Moment bounds for ions of spin 1 and 3/2 joined by a ligand at 95°

The cluster has seven orbitals and nine electrons, with model parameters in eV:
- ion A: orbitals d₁ and d₂ at ε = −4.4; U = 5, J = 0.8
- ligand L: orbitals x and y at ε = −6; U = 3, J = 0.6
- ion B: orbitals d₁, d₂ and d₃ at ε = −7.8; U = 5, J = 0.8
Each atom has Σ εᵢnᵢ + U Σ nᵢ↑nᵢ↓, plus Kanamori's (U − 5J/2)nᵢnⱼ − 2J Sᵢ·Sⱼ + J(c†ᵢ↑c†ᵢ↓cⱼ↓cⱼ↑ + h.c.) for each pair of its orbitals. The hopping −t Σσ (c†ᵢσ cⱼσ + h.c.) has t = 1.11 for A(d₁)–L(x); t = −1.11 for B(d₁)–L(x); t = 1.01 for A(d₁)–L(y) and B(d₁)–L(y); t = 0.1 for A(d₁)–B(d₁).

E(S) is this finite model's lowest energy with total spin S, measured from −33.8 eV, the rounded minimum without hopping. Do high-degree operators on single atoms or bilinears between atoms give the better lower bound?

Bounds are rounded outwards (lower ones down, upper ones up). Gaps and percentages come from the printed numbers, and those marked ≤ are rounded up.

Writing n(s) for n electrons with spin s, the interacting atoms have these lowest energies at and near their fillings:
- A: 1(1/2) at −4.4; 2(0) at −4.6; 2(1) at −6.2; 3(1/2) at −2.2
- L: 2(0) at −9.6; 2(1) at −10.8; 3(1/2) at −12; 4(0) at −12
- B: 2(0) at −11.4; 2(1) at −13; 3(1/2) at −13.2; 3(3/2) at −15.6; 4(0) at −10; 4(1) at −11.6

Without hopping, a lowest state has 2(1) on A, 4(0) on L and 3(3/2) on B, at −6.2 − 12 − 15.6. With it, numerical eigenvectors give E(1/2) ≤ −0.99472, E(3/2) ≤ −0.99247 and E(5/2) ≤ −0.98869. For certified lower bounds we minimize ⟨H⟩ over symmetric moments that make ⟨X†Y⟩ positive semidefinite for X and Y in one list for the whole cluster, in a state annihilated by Σnᵢ − 9, by the total Sᶻ − S and S⁺, and by operators that lead to an impossible sector. The list always has 1, c, c† and the bilinears within each atom.

One route adds the bilinears between atoms, which gives the D, Q and G conditions. The other makes each interacting atom's density matrix positive, and adds the spin-½ parts of its cubic operators c†cc and quintic ones c†c†ccc, with adjoints, in which just one orbital, a hopping one, appears an odd number of times. For example, with A's orbitals numbered in order, the commutator of c₁↑ with that atom's energy is −4.4c₁↑ + 5n₁↓c₁↑ + 2.6n₂↑c₁↑ + 3.4n₂↓c₁↑ − 0.8S⁻₂c₁↓ + 0.8c†₁↓c₂↓c₂↑. Spin dressing adds Sᶻc↑ + S⁻c↓, with an ion's spin and another atom's hopping electron.

constraints | moments for each S | seconds | E(1/2) ≥ | E(3/2) ≥ | E(5/2) ≥ | gap/|E(1/2)|
atomic density matrices | 211, 211, 211 | 1.1 | −1.355 | −1.239 | −0.9992 | 36%
those + cubic | 451, 451, 451 | 2.7 | −1.0767 | −1.0505 | −0.98870 | 8.2%
those + cubic + quintic | 1335, 1335, 1335 | 31 | −1.0673 | −1.0456 | −0.98870 | 7.3%
DQG | 359, 359, 359 | 1.3 | −0.99538 | −0.99256 | −0.98870 | 0.066%
DQG + atomic density matrices | 409, 409, 409 | 3.2 | −0.99530 | −0.99256 | −0.98870 | 0.058%
both routes | 1453, 1453, 1453 | 37 | −0.99520 | −0.99252 | −0.98870 | 0.048%
both + spin dressing | 1807, 1807, 1807 | 68 | −0.99498 | −0.99252 | −0.98870 | 0.026%

For the doublet, which hopping takes down to −0.995 eV, the atomic route leaves 110 times the gap that DQG does. The trial states put the quartet 2.25 meV above the doublet, and the table proves at least 2.2 meV. These are some uncertified optimal moments for S = 1/2, each rounded on its own, where a hop is Σσ (c†c + h.c.).

mean of | first row | with cubic | DQG | last row | trial state, symmetrized
electrons in A(d₁) | 1.000 | 1.043 | 1.095 | 1.095 | 1.095
electrons in A(d₂) | 1.081 | 1.087 | 1.000 | 1.000 | 1.000
electrons in L(x) | 1.759 | 1.865 | 1.887 | 1.888 | 1.888
electrons in L(y) | 1.969 | 1.899 | 1.922 | 1.922 | 1.922
electrons in B(d₁) | 1.000 | 1.055 | 1.095 | 1.096 | 1.095
electrons in B(d₂) | 1.095 | 1.026 | 1.000 | 1.000 | 1.000
spin squared on A | 1.898 | 1.831 | 1.879 | 1.879 | 1.879
spin squared on B | 3.415 | 3.559 | 3.580 | 3.580 | 3.580
hop A(d₁)–L(x) | 0.921 | 0.531 | 0.469 | 0.467 | 0.466
hop A(d₁)–L(y) | 0.123 | 0.425 | 0.359 | 0.362 | 0.362
hop A(d₁)–B(d₁) | 1.517 | 0.158 | 0.143 | 0.135 | 0.132
hop L(x)–B(d₁) | −0.921 | −0.521 | −0.469 | −0.466 | −0.466
spin product of A and B | −2.202 | −2.253 | −2.301 | −2.301 | −2.302

Scaling every hopping changes the comparison as follows, leaving out S = 5/2 (within 1 meV throughout).

S | factor | E(S) ≤ | with cubic | gap | DQG | gap
1/2 | 0.25 | −0.070016 | −0.07062 | 0.86% | −0.070064 | 0.069%
1/2 | 0.5 | −0.27246 | −0.2799 | 2.7% | −0.27265 | 0.070%
1/2 | 2 | −3.1822 | −3.726 | 17% | −3.2049 | 0.71%
1/2 | 4 | −13.0579 | −13.1520 | 0.72% | −13.0805 | 0.17%
3/2 | 0.25 | −0.069881 | −0.07051 | 0.90% | −0.069882 | ≤0.01%
3/2 | 0.5 | −0.27188 | −0.2782 | 2.3% | −0.27189 | ≤0.01%
3/2 | 2 | −3.2014 | −3.590 | 12% | −3.2095 | 0.25%
3/2 | 4 | −11.2180 | −11.361 | 1.3% | −11.2192 | 0.011%